From DG towards DQG, one inequality at a time: nitrogen trichloride (NCl₃), (6e, 6o)

The model geometry is C3v, with these bond lengths in Å: each N–Cl 1.76. Angle: Cl1–N–Cl2 108°. H is the Coulomb Hamiltonian of 6 electrons in the 6 natural orbitals of a ¹A′ CASSCF/def2-SVP solution, with 26 inner orbitals (16 a′, 10 a″) kept full. This finite model is defined by its integrals in double precision, and its lower bounds say nothing about the continuum.

Orbitals (Cs labels; main atomic weights):
1 (a′): σ(N–Cl1); N 2p 46%, Cl1 3p 35%
2 (a″): σ(N–Cl2, N–Cl3); Cl2/Cl3 3p 53%, N 2p 46%
3 (a′): σ(N–Cl); N 2p 52%, Cl 3p 37%
4 (a′): σ*(N–Cl); Cl 3p 53%, N 2p 20%
5 (a′): σ*(N–Cl1); N 2p 47%, Cl1 3p 29%
6 (a″): σ*(N–Cl2, N–Cl3); N 2p 47%, Cl2/Cl3 3p 44%

The determinant Φ with occupations |222000⟩ lies at −1432.2964 hartree. E is H's lowest singlet eigenvalue, in millihartree (mEh) from there, and −E will be called the correlation energy. Starting from the DG lower bound, how much does each short violated inequality of type Q buy?

Energy bounds are rounded outwards (lower ones down, upper ones up). The gaps and percentages that follow come from the printed numbers.

⟨H⟩ is linear in the one- and two-electron density matrices (the moments), so its minimum under conditions that every state obeys is a lower bound, here certified in interval arithmetic. The minimizing moments are called the optimum. With annihilators a, occupations n = a†a and their total N, ⟨B†B⟩ ≥ 0 for any linear combination B of monomials aa (D), a†a† (Q) or a†a (G). The moments are spin-invariant, and obey the sum rules ⟨X(N − 6)⟩ = ⟨XS_z⟩ = 0 for X = 1 or a†a.

Full CI (95 ¹A′ functions) gives a state Ψ with the leading weights |222000⟩ 0.932, |121110⟩ 0.012, |211101⟩ 0.012, |220200⟩ 0.0096, |022020⟩ 0.0082, |202002⟩ 0.0082 and occupations 1.955, 1.955, 1.951, 0.055, 0.043, 0.043. Ψ proves E ≤ −105.23 and is numerically exact, so a lower bound's gap to that is its own slack. DG gives E ≥ −113.46, a gap of 7.8% of the correlation energy, and DQG gives E ≥ −111.44 (5.9%, in 0.07 s). Each step below finds a few monomials that expose a violation in the last optimum, imposes the condition on all their combinations (a small block of its matrix), and minimizes again. Progress is given as a share of the way from DG to DQG. Moments are uncertified, and those of the DG optimum include the occupations 1.950, 1.950, 1.945, 0.055, 0.051, 0.051.

Step 1. The optimum violates Q on orbitals 3 [σ(N–Cl)] and 4 [σ*(N–Cl)]. Take B₁ = a†₄↑a†₄↓ and B₂ = a†₃↑a†₃↓.
rounded mean of | Ψ | DG
B₁†B₁ = (1−n₄↑)(1−n₄↓) = 1 − n₄↑ − n₄↓ + n₄↑n₄↓ | 0.959 | 0.965
B₂†B₂ = (1−n₃↑)(1−n₃↓) = 1 − n₃↑ − n₃↓ + n₃↑n₃↓ | 0.012 | 0.009
B₁†B₂ = a₄↓a₄↑a†₃↑a†₃↓ = a†₃↑a†₃↓a₄↓a₄↑ | −0.100 | −0.121
In the last column the cross term's size exceeds the Cauchy–Schwarz limit √(0.965×0.009) = 0.093. For B = B₁ + 6B₂, ⟨B†B⟩ = 0.965 + 36×0.009 − 12×0.121 = −0.163, against 0.191 in Ψ. Then E ≥ −113.30, up by 0.16, and 7.9% of the way.

Step 2. The optimum violates Q on orbitals 2 [σ(N–Cl2, N–Cl3)], 3 [σ(N–Cl)] and 6 [σ*(N–Cl2, N–Cl3)]. Take B₁ = a†₆↑a†₆↓, B₂ = a†₃↑a†₃↓ and B₃ = a†₂↑a†₂↓.
rounded mean of | Ψ | after step 1
B₁†B₁ = (1−n₆↑)(1−n₆↓) = 1 − n₆↑ − n₆↓ + n₆↑n₆↓ | 0.967 | 0.968
B₂†B₂ = (1−n₃↑)(1−n₃↓) = 1 − n₃↑ − n₃↓ + n₃↑n₃↓ | 0.012 | 0.015
B₃†B₃ = (1−n₂↑)(1−n₂↓) = 1 − n₂↑ − n₂↓ + n₂↑n₂↓ | 0.012 | 0.012
B₁†B₂ = a₆↓a₆↑a†₃↑a†₃↓ = a†₃↑a†₃↓a₆↓a₆↑ | −0.022 | −0.047
B₁†B₃ = a₆↓a₆↑a†₂↑a†₂↓ = a†₂↑a†₂↓a₆↓a₆↑ | −0.093 | −0.114
B₂†B₃ = a₃↓a₃↑a†₂↑a†₂↓ = a†₂↑a†₂↓a₃↓a₃↑ | 0.006 | −0.004
For B = B₁ + 3B₂ + 6B₃, the last column gives ⟨B†B⟩ = 0.968 + 9×0.015 + 36×0.012 − 6×0.047 − 12×0.114 − 36×0.004 = −0.259, against 0.475 in Ψ. Then E ≥ −113.21, up by 0.09, and 12% of the way.

Step 3. The optimum violates Q on orbitals 1 [σ(N–Cl1)], 3 [σ(N–Cl)] and 4 [σ*(N–Cl)]. Take B₁ = a†₄↑a†₄↓, B₂ = a†₃↑a†₃↓ and B₃ = a†₁↑a†₁↓.
rounded mean of | Ψ | after step 2
B₁†B₁ = (1−n₄↑)(1−n₄↓) = 1 − n₄↑ − n₄↓ + n₄↑n₄↓ | 0.959 | 0.966
B₂†B₂ = (1−n₃↑)(1−n₃↓) = 1 − n₃↑ − n₃↓ + n₃↑n₃↓ | 0.012 | 0.015
B₃†B₃ = (1−n₁↑)(1−n₁↓) = 1 − n₁↑ − n₁↓ + n₁↑n₁↓ | 0.012 | 0.011
B₁†B₂ = a₄↓a₄↑a†₃↑a†₃↓ = a†₃↑a†₃↓a₄↓a₄↑ | −0.100 | −0.120
B₁†B₃ = a₄↓a₄↑a†₁↑a†₁↓ = a†₁↑a†₁↓a₄↓a₄↑ | −0.037 | −0.042
B₂†B₃ = a₃↓a₃↑a†₁↑a†₁↓ = a†₁↑a†₁↓a₃↓a₃↑ | 0.006 | −0.006
For B = B₁ + 5B₂ + 3B₃, the last column gives ⟨B†B⟩ = 0.966 + 25×0.015 + 9×0.011 − 10×0.120 − 6×0.042 − 30×0.006 = −0.192, against 0.325 in Ψ. Then E ≥ −113.07, up by 0.14, and 19% of the way.

Step 4. The optimum violates Q on orbitals 1 [σ(N–Cl1)] and 5 [σ*(N–Cl1)]. Take B₁ = a†₅↑a†₅↓ and B₂ = a†₁↑a†₁↓.
rounded mean of | Ψ | after step 3
B₁†B₁ = (1−n₅↑)(1−n₅↓) = 1 − n₅↑ − n₅↓ + n₅↑n₅↓ | 0.9675 | 0.9669
B₂†B₂ = (1−n₁↑)(1−n₁↓) = 1 − n₁↑ − n₁↓ + n₁↑n₁↓ | 0.0115 | 0.0116
B₁†B₂ = a₅↓a₅↑a†₁↑a†₁↓ = a†₁↑a†₁↓a₅↓a₅↑ | −0.0925 | −0.1135
In the last column the cross term's size exceeds the Cauchy–Schwarz limit √(0.9669×0.0116) = 0.1059. For B = B₁ + 7B₂, ⟨B†B⟩ = 0.9669 + 49×0.0116 − 14×0.1135 = −0.0537, against 0.2360 in Ψ. Then E ≥ −113.05, up by 0.02, and 20% of the way.

Step 5. The optimum violates Q on orbitals 1 [σ(N–Cl1)], 2 [σ(N–Cl2, N–Cl3)] and 5 [σ*(N–Cl1)]. Take B₁ = a†₅↑a†₅↓, B₂ = a†₂↑a†₂↓ and B₃ = a†₁↑a†₁↓.
rounded mean of | Ψ | after step 4
B₁†B₁ = (1−n₅↑)(1−n₅↓) = 1 − n₅↑ − n₅↓ + n₅↑n₅↓ | 0.9675 | 0.9671
B₂†B₂ = (1−n₂↑)(1−n₂↓) = 1 − n₂↑ − n₂↓ + n₂↑n₂↓ | 0.0115 | 0.0141
B₃†B₃ = (1−n₁↑)(1−n₁↓) = 1 − n₁↑ − n₁↓ + n₁↑n₁↓ | 0.0115 | 0.0133
B₁†B₂ = a₅↓a₅↑a†₂↑a†₂↓ = a†₂↑a†₂↓a₅↓a₅↑ | −0.0153 | −0.0288
B₁†B₃ = a₅↓a₅↑a†₁↑a†₁↓ = a†₁↑a†₁↓a₅↓a₅↑ | −0.0925 | −0.1133
B₂†B₃ = a₂↓a₂↑a†₁↑a†₁↓ = a†₁↑a†₁↓a₂↓a₂↑ | 0.0035 | −0.0034
For B = B₁ + 3B₂ + 6B₃, the last column gives ⟨B†B⟩ = 0.9671 + 9×0.0141 + 36×0.0133 − 6×0.0288 − 12×0.1133 − 36×0.0034 = −0.0820, against 0.4092 in Ψ. Then E ≥ −113.01, up by 0.04, and 22% of the way.

Step 6. The optimum violates Q on orbitals 1 [σ(N–Cl1)], 3 [σ(N–Cl)] and 5 [σ*(N–Cl1)]. Take B₁ = a†₅↑a†₅↓, B₂ = a†₃↑a†₃↓ and B₃ = a†₁↑a†₁↓.
rounded mean of | Ψ | after step 5
B₁†B₁ = (1−n₅↑)(1−n₅↓) = 1 − n₅↑ − n₅↓ + n₅↑n₅↓ | 0.9675 | 0.9669
B₂†B₂ = (1−n₃↑)(1−n₃↓) = 1 − n₃↑ − n₃↓ + n₃↑n₃↓ | 0.0116 | 0.0176
B₃†B₃ = (1−n₁↑)(1−n₁↓) = 1 − n₁↑ − n₁↓ + n₁↑n₁↓ | 0.0115 | 0.0140
B₁†B₂ = a₅↓a₅↑a†₃↑a†₃↓ = a†₃↑a†₃↓a₅↓a₅↑ | −0.0224 | −0.0486
B₁†B₃ = a₅↓a₅↑a†₁↑a†₁↓ = a†₁↑a†₁↓a₅↓a₅↑ | −0.0925 | −0.1125
B₂†B₃ = a₃↓a₃↑a†₁↑a†₁↓ = a†₁↑a†₁↓a₃↓a₃↑ | 0.0061 | −0.0018
For B = B₁ + 3B₂ + 6B₃, the last column gives ⟨B†B⟩ = 0.9669 + 9×0.0176 + 36×0.0140 − 6×0.0486 − 12×0.1125 − 36×0.0018 = −0.0771, against 0.4611 in Ψ. Then E ≥ −112.98, up by 0.03, and 24% of the way.

Step 7. The optimum violates Q on orbitals 3 [σ(N–Cl)], 4 [σ*(N–Cl)] and 5 [σ*(N–Cl1)]. Take B₁ = a†₅↑a†₅↓, B₂ = a†₄↑a†₄↓ and B₃ = a†₃↑a†₃↓.
rounded mean of | Ψ | after step 6
B₁†B₁ = (1−n₅↑)(1−n₅↓) = 1 − n₅↑ − n₅↓ + n₅↑n₅↓ | 0.9675 | 0.9664
B₂†B₂ = (1−n₄↑)(1−n₄↓) = 1 − n₄↑ − n₄↓ + n₄↑n₄↓ | 0.9588 | 0.9651
B₃†B₃ = (1−n₃↑)(1−n₃↓) = 1 − n₃↑ − n₃↓ + n₃↑n₃↓ | 0.0116 | 0.0159
B₁†B₂ = a₅↓a₅↑a†₄↑a†₄↓ = a†₄↑a†₄↓a₅↓a₅↑ | 0.0062 | 0.0101
B₁†B₃ = a₅↓a₅↑a†₃↑a†₃↓ = a†₃↑a†₃↓a₅↓a₅↑ | −0.0224 | −0.0470
B₂†B₃ = a₄↓a₄↑a†₃↑a†₃↓ = a†₃↑a†₃↓a₄↓a₄↑ | −0.0996 | −0.1184
For B = B₁ + 2B₂ + 16B₃, the last column gives ⟨B†B⟩ = 0.9664 + 4×0.9651 + 256×0.0159 + 4×0.0101 − 32×0.0470 − 64×0.1184 = −0.1440, against 0.7059 in Ψ. Then E ≥ −112.97, up by 0.01, and 24% of the way.

Step 8. The optimum violates Q on orbitals 1 [σ(N–Cl1)], 2 [σ(N–Cl2, N–Cl3)], 3 [σ(N–Cl)] and 6 [σ*(N–Cl2, N–Cl3)]. Take B₁ = a†₆↑a†₆↓, B₂ = a†₂↑a†₂↓ and B₃ = a†₁↑a†₃↓.
rounded mean of | Ψ | after step 7
B₁†B₁ = (1−n₆↑)(1−n₆↓) = 1 − n₆↑ − n₆↓ + n₆↑n₆↓ | 0.96747 | 0.96709
B₂†B₂ = (1−n₂↑)(1−n₂↓) = 1 − n₂↑ − n₂↓ + n₂↑n₂↓ | 0.01152 | 0.01435
B₃†B₃ = (1−n₁↑)(1−n₃↓) = 1 − n₁↑ − n₃↓ + n₁↑n₃↓ | 0.00664 | 0.01076
B₁†B₂ = a₆↓a₆↑a†₂↑a†₂↓ = a†₂↑a†₂↓a₆↓a₆↑ | −0.09252 | −0.11101
B₁†B₃ = a₆↓a₆↑a†₁↑a†₃↓ = a†₁↑a†₃↓a₆↓a₆↑ | 0.01114 | −0.00411
B₂†B₃ = a₂↓a₂↑a†₁↑a†₃↓ = a†₁↑a†₃↓a₂↓a₂↑ | −0.00277 | −0.00436
For B = B₁ + 8B₂ + 3B₃, the last column gives ⟨B†B⟩ = 0.96709 + 64×0.01435 + 9×0.01076 − 16×0.11101 − 6×0.00411 − 48×0.00436 = −0.02777, against 0.21807 in Ψ. Then E ≥ −112.97, with no visible gain.

Step 9. The optimum violates Q on orbitals 3 [σ(N–Cl)], 4 [σ*(N–Cl)] and 6 [σ*(N–Cl2, N–Cl3)]. Take B₁ = a†₆↑a†₆↓, B₂ = a†₄↑a†₄↓ and B₃ = a†₃↑a†₃↓.
rounded mean of | Ψ | after step 8
B₁†B₁ = (1−n₆↑)(1−n₆↓) = 1 − n₆↑ − n₆↓ + n₆↑n₆↓ | 0.96747 | 0.96739
B₂†B₂ = (1−n₄↑)(1−n₄↓) = 1 − n₄↑ − n₄↓ + n₄↑n₄↓ | 0.95878 | 0.96601
B₃†B₃ = (1−n₃↑)(1−n₃↓) = 1 − n₃↑ − n₃↓ + n₃↑n₃↓ | 0.01165 | 0.01660
B₁†B₂ = a₆↓a₆↑a†₄↑a†₄↓ = a†₄↑a†₄↓a₆↓a₆↑ | 0.00618 | 0.00939
B₁†B₃ = a₆↓a₆↑a†₃↑a†₃↓ = a†₃↑a†₃↓a₆↓a₆↑ | −0.02236 | −0.04619
B₂†B₃ = a₄↓a₄↑a†₃↑a†₃↓ = a†₃↑a†₃↓a₄↓a₄↑ | −0.09965 | −0.11876
For B = B₁ + 3B₂ + 24B₃, the last column gives ⟨B†B⟩ = 0.96739 + 9×0.96601 + 576×0.01660 + 6×0.00939 − 48×0.04619 − 144×0.11876 = −0.03914, against 0.92109 in Ψ. Then E ≥ −112.97, with no visible gain.

Step 10. The optimum violates Q on orbitals 1 [σ(N–Cl1)], 2 [σ(N–Cl2, N–Cl3)] and 6 [σ*(N–Cl2, N–Cl3)]. Take B₁ = a†₆↑a†₆↓, B₂ = a†₁↑a†₁↓ and B₃ = a†₂↑a†₂↓.
rounded mean of | Ψ | after step 9
B₁†B₁ = (1−n₆↑)(1−n₆↓) = 1 − n₆↑ − n₆↓ + n₆↑n₆↓ | 0.96747 | 0.96740
B₂†B₂ = (1−n₁↑)(1−n₁↓) = 1 − n₁↑ − n₁↓ + n₁↑n₁↓ | 0.01152 | 0.01487
B₃†B₃ = (1−n₂↑)(1−n₂↓) = 1 − n₂↑ − n₂↓ + n₂↑n₂↓ | 0.01152 | 0.01451
B₁†B₂ = a₆↓a₆↑a†₁↑a†₁↓ = a†₁↑a†₁↓a₆↓a₆↑ | −0.01533 | −0.02710
B₁†B₃ = a₆↓a₆↑a†₂↑a†₂↓ = a†₂↑a†₂↓a₆↓a₆↑ | −0.09252 | −0.11107
B₂†B₃ = a₁↓a₁↑a†₂↑a†₂↓ = a†₂↑a†₂↓a₁↓a₁↑ | 0.00353 | −0.00211
For B = B₁ + 3B₂ + 8B₃, the last column gives ⟨B†B⟩ = 0.96740 + 9×0.01487 + 64×0.01451 − 6×0.02710 − 16×0.11107 − 48×0.00211 = −0.01113, against 0.40557 in Ψ. Then E ≥ −112.97, with no visible gain.

At step 10, withdrawing the block of step 1, 2, 3, 4, 5, 6, 7, 8, 9 or 10 would cost under 0.01, 0.09, under 0.01, under 0.01, under 0.01, 0.04, under 0.01, under 0.01, under 0.01 or under 0.01 mEh. After step 10 the search finds nothing more to add. After step 10, the whole matrix still has an eigenvalue of −0.022 in Q.